The scattering length of the finite-range potential r²(1 − r⁶) in the s wave, bounded by its Born series

In the continuum in three dimensions, H = −∇² + g v(r) (ħ = 1, mass ½), with v(r) = r²(1 − r⁶) for r < 1 and v = 0 beyond. At zero energy and ℓ = 0 the radial function R approaches 1 − a/r. How tightly do N Born terms confine a at g = −6.9 and g = 100, and what changes with ℓ = 1?

Bounds are rounded outwards (lower ones down, upper ones up), as is the limit on the eigenvalues x, but coefficients in formulas go to the nearest. Percentages, except shares of μ, come from the printed numbers.

Expand R = Σ(−g)ⁿfₙ from the free solution f₀ = 1. Later orders are bounded and solve −fₙ₊₁″ − 2fₙ₊₁′/r = v fₙ with fₙ₊₁′(1) = −fₙ₊₁(1). Then a = m₀g − m₁g² + m₂g³ − …, with mₙ = fₙ₊₁(1).

v f₀ = r² − r⁸
f₁ = 3/20 − r⁴/20 + r¹⁰/110
m₀ = 6/55 ≈ 0.1090909
v f₁ = 3r²/20 − r⁶/20 − 3r⁸/20 + 13r¹²/220 − r¹⁸/110
f₂ = 1233/61600 − 3r⁴/400 + r⁸/1440 + 3r¹⁰/2200 − 13r¹⁴/46200 + r²⁰/46200
m₁ = 248/17325 ≈ 0.01431457
v f₂ = 1233r²/61600 − 3r⁶/400 − 1233r⁸/61600 + r¹⁰/1440 + 39r¹²/4400 − 541r¹⁶/554400 − 3r¹⁸/2200 + r²²/3300 − r²⁸/46200
f₃ = 263993/99792000 − 1233r⁴/1232000 + r⁸/9600 + 1233r¹⁰/6776000 − r¹²/224640 − 13r¹⁴/308000 + 541r¹⁸/189604800 + r²⁰/308000 − r²⁴/1980000 + r³⁰/42966000
m₂ ≈ 0.001889712
m₃ ≈ 0.0002495549, m₄ ≈ 0.00003295692, m₅ ≈ 4.352389×10⁻⁶, m₆ ≈ 5.747895×10⁻⁷

These are moments of a positive measure μ on the eigenvalues x of the Birman–Schwinger kernel K = √v (−∇²)⁻¹ √v, and a = ∫ g dμ/(1 + gx). Here Tr K = 3/20 = 0.15 and Tr K² = 27/1540 ≈ 0.017532, which exceeds each x², so 0 < x < 1/7.5. For g > −7.5, Jensen's inequality for dμ shows that (6g/55)/(1 + 124g/945) is below a for repulsion and above it for attraction. For x dμ it gives a ≤ 6g/55 − (248g²/17325)/(1 + 0.132013g). For (1 − 7.5x)dμ, whose mean is (m₁ − 7.5m₂)/(m₀ − 7.5m₁) ≈ 0.0818509, it gives a ≥ (7657g/1707384)/(1 + 0.0818509g) + 0.104606g/(1 + 2g/15). With m₀m₂ − m₁² ≈ 1.2434×10⁻⁶, m₀m₃ − m₁m₂ ≈ 1.7375×10⁻⁷ and m₁m₃ − m₂² ≈ 1.2608×10⁻⁹, the two-point Gauss rule sharpens the first formula to (6g/55 + 0.000929896g²)/(1 + 0.139741g + 0.00101402g²). Decimals are shown rounded, while these formulas, the Born sums and the bounds use unrounded ones. The tables use such rules for N moments, fixing nodes at the ends of the range as needed (Radau, Lobatto), and gaps are relative to a as found by direct integration.

At g = −6.9 the sector has no bound state, since 6.9 < 7.5:
N | Born sum | lower | upper | gap
1 | −0.7527 | −9.41 | −0.75 | 103%
2 | −1.434 | −9.28 | −7.95 | 16%
3 | −2.055 | −9.10 | −8.400 | 8.3%
4 | −2.621 | −8.64 | −8.42748 | 2.5%
5 | −3.136 | −8.4296 | −8.4276535 | 0.023%
6 | −3.606 | −8.427688 | −8.427656364 | 0.00038%
Direct integration (uncertified) gives −8.427656375, so the four-term sum misses by 69% and the Gauss rule by 0.0021%.

At g = 100 the series diverges, its radius being below m₀/m₁ ≈ 7.621:
N | Born sum | lower | upper | gap
1 | 10.91 | 0.761 | 11.0 | 1270%
2 | −132.2 | 0.772 | 0.923 | 19%
3 | 1757 | 0.778 | 0.830 | 6.5%
4 | −23200 | 0.80464 | 0.827 | 2.8%
5 | 306400 | 0.80472 | 0.80578 | 0.13%
6 | −4046000 | 0.8055613 | 0.80576 | 0.025%
7 | 5.343×10⁷ | 0.8055620 | 0.80557047 | 0.0011%
Direct integration (uncertified) gives 0.80556961, so the upper bound has 96% of the slack at N = 4. The hard sphere's a ≤ 1 beats the upper bound up to N = 1.

With ℓ = 1, R approaches r − a/r², R/r = Σ(−g)ⁿfₙ, f₀ = 1 and −fₙ₊₁″ − 4fₙ₊₁′/r = v fₙ with fₙ₊₁′(1) = −3fₙ₊₁(1):
v f₀ = r² − r⁸
f₁ = 1/20 − r⁴/28 + r¹⁰/130
m₀ = 2/91 ≈ 0.02197802
v f₁ = r²/20 − r⁶/28 − r⁸/20 + 79r¹²/1820 − r¹⁸/130
f₂ = 977/509600 − r⁴/560 + r⁸/2464 + r¹⁰/2600 − 79r¹⁴/433160 + r²⁰/59800
m₁ = 296/391391 ≈ 0.0007562770
m₂ ≈ 0.00002697584, m₃ ≈ 9.670873×10⁻⁷
Now Tr K = 1/20 = 0.05, so 0 < x < 1/20. For g > −20, 0.0186537g/(1 + 0.0316323g) + 0.00332435g/(1 + g/20) ≤ a ≤ 2g/91 − (296g²/391391)/(1 + 37831g/1060605). At g = −6.9 that is −0.19967 ≤ a ≤ −0.199409, around the integrated −0.19942990, a gap of 0.13% instead of 8.3%. The Gauss rule (2g/91 + 0.000140308g²)/(1 + 0.0407946g + 0.000176366g²) gives a ≤ −0.19942977. Numerically, the largest x is 1/27.87 instead of 1/7.572, and its share of μ 95% instead of 99%.